Cutting planes from counting electrons and coupling spins: 10 electrons in 8 orbitals of cyclopentadienone with its O–C2 bond stretched to 2.80 Å

Cyclopentadienone (C₅H₄O, SMILES O=C1C=CC=C1, with its heavy atoms numbered from the left), with its O–C2 bond stretched from 1.20 to 2.80 Å. It lies in the yz plane. Bond lengths in Å: C5–C6 1.33. We keep 10 electrons in 8 localized RHF/6-31G orbitals, and freeze the other 32. Filled in the mean field: 1 = s(O), 2 = sp(C2), 3 = πx(C5–C6), 4 = py(O), 5 = px(O). Empty: 6 = px(C2), 7 = πx*(C5–C6), 8 = pz(O).

H = Σ h_pq E_pq + ½ Σ (pq|rs)(E_pq E_rs − δ_qr E_ps), where E_pq = a_p†a_q + b_p†b_q, and a and b annihilate up and down electrons. Our bounds are for this finite model, defined by these rounded integrals, with h_pq = h_qp, (pq|rs) = (qp|rs) = (rs|pq) and all others zero. Repulsion integrals under 2 were replaced by their mean field. All energies are in millihartree.
h11 = −5454, h22 = −2938, h33 = −2057, h44 = −4794, h55 = −4794, h66 = −2423, h77 = −1700, h88 = −4763, h12 = −33, h14 = −5, h18 = 91, h28 = 334, h35 = −1, h36 = −134, h37 = 176, h56 = 47, h67 = 57
(11|11) = 795, (11|22) = 240, (11|33) = 122, (11|44) = 767, (11|55) = 767, (11|66) = 181, (11|77) = 118, (11|88) = 753, (22|22) = 628, (22|33) = 234, (22|44) = 236, (22|55) = 236, (22|66) = 522, (22|77) = 223, (22|88) = 269, (33|33) = 439, (33|44) = 121, (33|55) = 121, (33|66) = 279, (33|77) = 458, (33|88) = 129, (44|44) = 797, (44|55) = 718, (44|66) = 180, (44|77) = 118, (44|88) = 705, (55|55) = 798, (55|66) = 180, (55|77) = 118, (55|88) = 705, (66|66) = 592, (66|77) = 267, (66|88) = 204, (77|77) = 506, (77|88) = 125, (88|88) = 770
(12|12) = 4, (14|14) = 156, (15|15) = 156, (18|18) = 152, (23|23) = 2, (26|26) = 66, (28|28) = 32, (36|36) = 22, (37|37) = 136, (45|45) = 40, (48|48) = 39, (58|58) = 39, (67|67) = 8, (68|68) = 3
(11|18) = 3, (11|28) = −87, (11|36) = 12, (11|37) = −15, (11|56) = −12, (11|67) = 3, (22|18) = −34, (22|28) = 76, (22|36) = 54, (22|37) = −38, (22|56) = 4, (22|67) = 11, (33|14) = 2, (33|18) = −10, (33|28) = 22, (33|36) = −36, (33|37) = −12, (33|56) = 2, (33|67) = 2, (44|18) = −3, (44|28) = −80, (44|36) = 12, (44|37) = −14, (44|56) = −11, (44|67) = 3, (55|18) = −3, (55|28) = −80, (55|36) = 12, (55|37) = −14, (55|56) = −13, (55|67) = 3, (66|18) = −23, (66|28) = 70, (66|36) = 60, (66|37) = −41, (66|56) = 5, (66|67) = 11, (77|14) = 2, (77|18) = −9, (77|28) = 21, (77|36) = −44, (77|37) = 13, (77|56) = 2, (77|67) = −2, (88|18) = −7, (88|28) = −84, (88|36) = 15, (88|37) = −16, (88|56) = −11, (88|67) = 3
(12|18) = −24, (14|48) = −3, (15|16) = −3, (15|26) = 4, (15|58) = −3, (18|28) = −2, (18|36) = −2, (18|37) = 2, (23|26) = 10, (23|68) = 2, (24|48) = −6, (25|26) = 2, (25|58) = −6, (26|27) = 2, (26|38) = 2, (26|68) = 13, (28|36) = 9, (28|37) = −5, (28|56) = 2, (28|67) = 2, (36|37) = −7, (37|67) = −29

How far can a lower bound on the energy E of the lowest singlet be raised by linear inequalities that can be derived by hand, with no new matrix conditions? The variational 2-RDM (two-electron reduced density matrix) lower bound, or bootstrap, is a semidefinite program. Its unknowns are the one- and two-body moments (expectation values), and it minimizes ⟨H⟩ under conditions that the true state meets. The moments that it finds, the minimizer, need not be those of any state. They can be taken real, and averaged over spin rotations and the changes of orbitals' signs that leave H unchanged. We start with the sum rules ⟨N⟩ = 10, ⟨E_pq N⟩ = 10⟨E_pq⟩ and ⟨S²⟩ = 0, and with ⟨O†O⟩ ≥ 0 for every O that removes two electrons (the P condition), adds two (Q) or moves one (G). At each step we try several further conditions, and keep the cheapest that gains at least two thirds as much as the best.

For orbital 1, say, n1 = E11, m1 = 2 − n1, q1 = n1 − 1, S1 is its spin, and z1, s1 and d1 project on zero, single and double occupation. A configuration lists the number of electrons in each orbital. The upper bound comes from a truncated configuration-interaction (CI) trial state, here multireference CISD (up to two electrons moved from 21221101, 22221100 or 21221011), at −23189.235. Its main configurations, with their weights rounded down, are 21221101 78.4%, 22221100 8.8%, 21221011 5.7%, 21021121 2.7%, 21121111 1.0%, 20221102 0.77%. We build several such states with the help of full CI, which is affordable here, and pick one with a small error. Full CI also guides the search, by showing how much is left to gain. Numbers are computed in floating point unless they are called proved. Proved bounds are rounded outwards. Unproved energies and gains can be off by 1 in their last digit, as we round them so that they add up. Working uses the printed numbers, an expectation value given without working uses the unrounded moments, and a 0 may be a small number rounded.

Step 1. P, Q and G give −23205.660, which leaves a gap of 16.425. We show a few of the moments, rounded, in units of 10⁻³. We mostly pick ones that differ a lot from the trial state's, or that a test below depends on.
moment | meaning | trial state | minimizer
d7 | πx*(C5–C6) doubly occupied | 37 | 46
q6 | excess electrons in px(C2) | −75 | −268
s6 | px(C2) singly occupied | 924 | 720
m3n7 | holes in πx(C5–C6) times electrons in πx*(C5–C6) | 146 | 200
S2·S7 | spin correlation of sp(C2) and πx*(C5–C6) | 16 | 31
E62² | a pair from sp(C2) to px(C2) | 0 | −61
E73² | a pair from πx(C5–C6) to πx*(C5–C6) | −326 | −375
Against the trial state, the minimizer changes the terms of H that move no electrons by −2.72. Among the others, it saves most on moving a pair from πx(C5–C6) to πx*(C5–C6) (−6.62), then a pair from sp(C2) to px(C2) (−4.02), then two electrons from sp(C2) and πx(C5–C6) to px(C2) and pz(O) (−3.32).

To find the numbered tests, we scan thousands of simple inequalities at the minimizer, and pick a few that it breaks, favouring short ones with a large estimated gain.

(1) W = S5·S7 − 3 S2·S7 vanishes unless πx*(C5–C6) has an unpaired electron. If only orbital 5 has one too, W ≥ −¾, and if only 2 has, W ≥ −¾. If both have, W is −½ in the quartet and ½ ± ½√13 in the doublets. So, rounding down, W ≥ −(11/8) s7.
⟨(11/8) s7 + S5·S7 − 3 S2·S7⟩ = (11/8)(76) + (−60) − 3(31) = −48.5, which is impossible. The trial state gives 20.7. Mixing in 48.5/69.2 ≈ 70% of the trial state would repair it, so alone it can close at most that much of the gap.

(2) X = m3 − q6 − n7, or 3 less the electrons in πx(C5–C6), px(C2) and πx*(C5–C6), takes integer values, so X² ≥ X.
⟨X⟩ = ⟨m3 − q6 − n7⟩ = 131 − (−268) − 167 = 232
⟨X²⟩ = ⟨1 + m3 + n7 + 2 z3 − s6 + 2 d7 − 2 m3q6 − 2 m3n7 + 2 q6n7⟩ = 1000 + 131 + 167 + 2(45) − 720 + 2(46) − 2(27) − 2(200) + 2(−85) = 136
⟨½X(X − 1)⟩ = ½(136) − ½(232) = −48, which is impossible. The trial state gives 0.1.

(3) The spin of sp(C2) can couple to πx*(C5–C6) only while that holds one electron, and S2·S7 is −¾ in a singlet and ¼ in a triplet. So S2·S7 ≤ ¼ s7.
⟨¼ s7 − S2·S7⟩ = ¼(76) − 31 = −12, which is impossible. The trial state gives 4.1. So alone it can close at most 12/16.1 ≈ 75% of the gap.

A condition's cost is its number of Lagrange multipliers: one for an equation or inequality, and r(r + 1)/2 for each spin block with r rows, which makes 6304 for P, Q and G. Its gain is the rise in the bound when we add it and solve again.
condition | cost | gain
(1) alone | 1 | 0.164
(2) alone | 1 | 5.467
(3) alone | 1 | 0.360
(1), (2) and (3) | 3 | 6.151
(2) for every choice of orbitals | 56 | 5.467
(3) for every choice of orbitals | 56 | 0.458
(1) for every choice of orbitals | 336 | 0.296
We keep (2) alone, and the gap falls to 10.958.

Step 2. The unit is now 10⁻⁴.
moment | meaning | trial state | minimizer
s6 | px(C2) singly occupied | 9235 | 7243
q2q8 | excess electrons in sp(C2) times excess electrons in pz(O) | −1110 | −2783
S2·S3 | spin correlation of sp(C2) and πx(C5–C6) | 7 | 242
S3·S5 | spin correlation of πx(C5–C6) and px(O) | −58 | −639
E73² | a pair from πx(C5–C6) to πx*(C5–C6) | −3260 | −3869

(4) An odd number of electrons in πx(C5–C6), px(O) and πx*(C5–C6) leaves a net spin. With Y = m3 + q5 − n7 and T = S3 + S5 + S7, Y + 2Tz is odd, so its square is at least 1, and averaging over rotations gives 3Y² + 4T² ≥ 3.
⟨Y²⟩ = ⟨1 + m3 + n7 + 2 z3 − s5 + 2 d7 + 2 m3q5 − 2 m3n7 − 2 q5n7⟩ = 10000 + 1228 + 1646 + 2(441) − 8648 + 2(468) + 2(56) − 2(2007) − 2(104) = 1934
⟨T²⟩ = ⟨¾ s3 + ¾ s5 + ¾ s7 + 2 S3·S5 + 2 S3·S7 + 2 S5·S7⟩ = ¾(345) + ¾(8648) + ¾(709) + 2(−639) + 2(34) + 2(−585) = 4896.5
⟨3Y² + 4T² − 3⟩ = 3(1934) + 4(4896.5) − 30000 = −4612, which is impossible. The trial state gives 1598. So alone it can close at most 4612/6210 ≈ 74% of the gap.

(5) The spin of sp(C2) can couple to πx(C5–C6) only while that holds one electron. So S2·S3 ≤ ¼ s3.
⟨¼ s3 − S2·S3⟩ = ¼(345) − 242 ≈ −156, which is impossible. The trial state gives 40. So alone it can close at most 156/196 ≈ 80% of the gap.

(6) X = q2 + q8, the electrons in sp(C2) and pz(O) less 2, takes integer values, so X² ≥ X.
⟨X⟩ = ⟨q2 + q8⟩ = 2414 + (−1185) = 1229
⟨X²⟩ = ⟨2 − s2 − s8 + 2 q2q8⟩ = 20000 − 6781 − 7364 + 2(−2783) = 289
⟨½X(X − 1)⟩ = ½(289) − ½(1229) = −470, which is impossible. The trial state gives 1.5.

condition | cost | gain
(4) alone | 1 | 0.106
(5) alone | 1 | 0.624
(6) alone | 1 | 0.441
(3) alone | 1 | 0.681
(6) for every choice of orbitals | 28 | 0.441
(5) for every choice of orbitals | 56 | 1.230
(3) for every choice of orbitals | 56 | 1.230
(4) for every choice of orbitals | 168 | 0.282
The last addition has raised the gain of (3) from 0.360 to 0.681. We keep (5) for every choice of orbitals, and the gap falls to 9.728.

Step 3.
moment | meaning | trial state | minimizer
s2 | sp(C2) singly occupied | 8882 | 6694
s5 | px(O) singly occupied | 9969 | 8405
q2q5 | excess electrons in sp(C2) times excess electrons in px(O) | 7 | 1704
q5q6 | excess electrons in px(O) times excess electrons in px(C2) | −30 | −1516
E62² | a pair from sp(C2) to px(C2) | −4 | −1163

(7) An orbital that is empty or doubly occupied acts as a spin ½ (Anderson's pseudospin), which adding a pair flips. W = ¼[(n2 − 1)(n5 − 1) + (E25² + E52²)] is a product of the pseudospins of sp(C2) and px(O). It is ¼ or −¾ if neither is singly occupied, and otherwise 0. So W ≤ ¼(1 − s5).
⟨¼(1 − s5) − W⟩ = ⟨¼ − ¼ s5 − ¼ q2q5 − ½ E52²⟩ = 2500 − ¼(8405) − ¼(1704) − ½(393) ≈ −224, which is impossible. The trial state gives 5.7.

(8) W = 3 S2·S8 − 5 S2·S6 vanishes unless sp(C2) has an unpaired electron. If only orbital 8 has one too, W ≥ −9/4, and if only 6 has, W ≥ −5/4. If both have, W is −½ in the quartet and −3 or 4 in the doublets. So W ≥ −3 s2.
⟨3 s2 + 3 S2·S8 − 5 S2·S6⟩ = 3(6694) + 3(−4331) − 5(1663) = −1226, which is impossible. The trial state gives 3060. So alone it can close at most 1226/4286 ≈ 29% of the gap.

(9) An odd number of electrons in py(O) and px(C2) leaves a net spin. With Y = m4 − 2 q5 − q6 and T = S4 + S6, Y + 2Tz is odd, so 3Y² + 4T² ≥ 3.
⟨Y²⟩ = ⟨5 + m4 + 2 z4 − 4 s5 − s6 − 4 m4q5 − 2 m4q6 + 4 q5q6⟩ = 50000 + 426 + 2(97) − 4(8405) − 7283 − 4(408) − 2(36) + 4(−1516) = 1949
⟨T²⟩ = ⟨¾ s4 + ¾ s6 + 2 S4·S6⟩ = ¾(231) + ¾(7283) + 2(−205) = 5225.5
⟨3Y² + 4T² − 3⟩ = 3(1949) + 4(5225.5) − 30000 = −3251, which is impossible. The trial state gives 11.1.

condition | cost | gain
(7) alone | 1 | 0.082
(8) alone | 1 | 0.158
(9) alone | 1 | 0.089
(3) alone | 1 | 0.000
(7) for every choice of orbitals | 56 | 0.082
(3) for every choice of orbitals | 56 | 0.000
(9) for every choice of orbitals | 168 | 0.106
(8) for every choice of orbitals | 336 | 0.159
The last addition has cut the gain of (3) from 0.681 to 0.000. We keep (8) alone, and the gap falls to 9.570.

Step 4.
moment | meaning | trial state | minimizer
s5 | px(O) singly occupied | 9969 | 8258
s6 | px(C2) singly occupied | 9235 | 7245
q2q5 | excess electrons in sp(C2) times excess electrons in px(O) | 7 | 1635
q5q6 | excess electrons in px(O) times excess electrons in px(C2) | −30 | −1554
E62² | a pair from sp(C2) to px(C2) | −4 | −1159
Against the trial state, the minimizer changes the terms of H that move no electrons by +3.09. Among the others, it saves most on moving a pair from sp(C2) to px(C2) (−7.63), then a pair from πx(C5–C6) to πx*(C5–C6) (−5.38), then a pair from px(O) to pz(O) (−3.89).

(10) An odd number of electrons in sp(C2) and py(O) leaves a net spin. With Y = q2 + m4 − 2 q5 and T = S2 + S4, Y + 2Tz is odd, so 3Y² + 4T² ≥ 3.
⟨Y²⟩ = ⟨5 + m4 − s2 + 2 z4 − 4 s5 + 2 q2m4 − 4 q2q5 − 4 m4q5⟩ = 50000 + 674 − 6754 + 2(119) − 4(8258) + 2(−190) − 4(1635) − 4(591) = 1842
⟨T²⟩ = ⟨¾ s2 + ¾ s4 + 2 S2·S4⟩ = ¾(6754) + ¾(436) + 2(−115) = 5162.5
⟨3Y² + 4T² − 3⟩ = 3(1842) + 4(5162.5) − 30000 = −3824, which is impossible. The trial state gives 294.

(11) X = m4 − q5 − q6, or 4 less the electrons in py(O), px(O) and px(C2), takes integer values, so X² ≥ X.
⟨X⟩ = ⟨m4 − q5 − q6⟩ = 674 − 1444 − (−2397) = 1627
⟨X²⟩ = ⟨2 + m4 + 2 z4 − s5 − s6 − 2 m4q5 − 2 m4q6 + 2 q5q6⟩ = 20000 + 674 + 2(119) − 8258 − 7245 − 2(591) − 2(30) + 2(−1554) = 1059
⟨½X(X − 1)⟩ = ½(1059) − ½(1627) = −284, which is impossible. The trial state gives 8.2.

condition | cost | gain
(10) alone | 1 | 0.034
(11) alone | 1 | 0.156
(9) alone | 1 | 0.069
(11) for every choice of orbitals | 56 | 0.156
(9) for every choice of orbitals | 168 | 0.071
(10) for every choice of orbitals | 336 | 0.034
We keep (11) alone, and the gap falls to 9.414.

In one more step we solve with 5 conditions, but the one that we would keep narrows the gap by under 1%. We stop without it.

Erdahl's T1 condition is ⟨O†O + OO†⟩ ≥ 0 for any sum O of products of three annihilators. The three-body terms cancel. T2 is like T1, but for products of a creator followed by two annihilators. T2′ extends T2 by letting each of its two squares add its own single annihilators, on any of the same orbitals, to O.
These four additions cost 59, and close 43% of the gap. Leaving out each addition in turn would lose 6.376, 1.072, 0.180 and 0.156. For comparison, P, Q and G would leave 3.591 with all of T1 at a cost of 15792, or 4.516 with all of T2′ at a cost of 164856. On top of all of T2′, our inequalities would still gain 3.303, so it doesn't imply them all.

For the conditions that we kept, the Lagrange multipliers write H as a constant plus terms with nonnegative expectation values (a sum-of-squares certificate, too long to print). Rounding them and the trial state, checking in exact arithmetic and rounding the result outwards proves −23198.649 ≤ E ≤ −23189.234.
Evaluating the certificate in the trial state shows where the remaining gap is, rounded so as to add up: 1.682 in P, 1.583 in Q, 5.069 in G, 0.019 in (2), 0.453 in (5) for every choice of orbitals, 0.601 in (8) and 0.007 in (11). Full CI gives −23189.715, so 0.480 of the gap is the trial state's own error.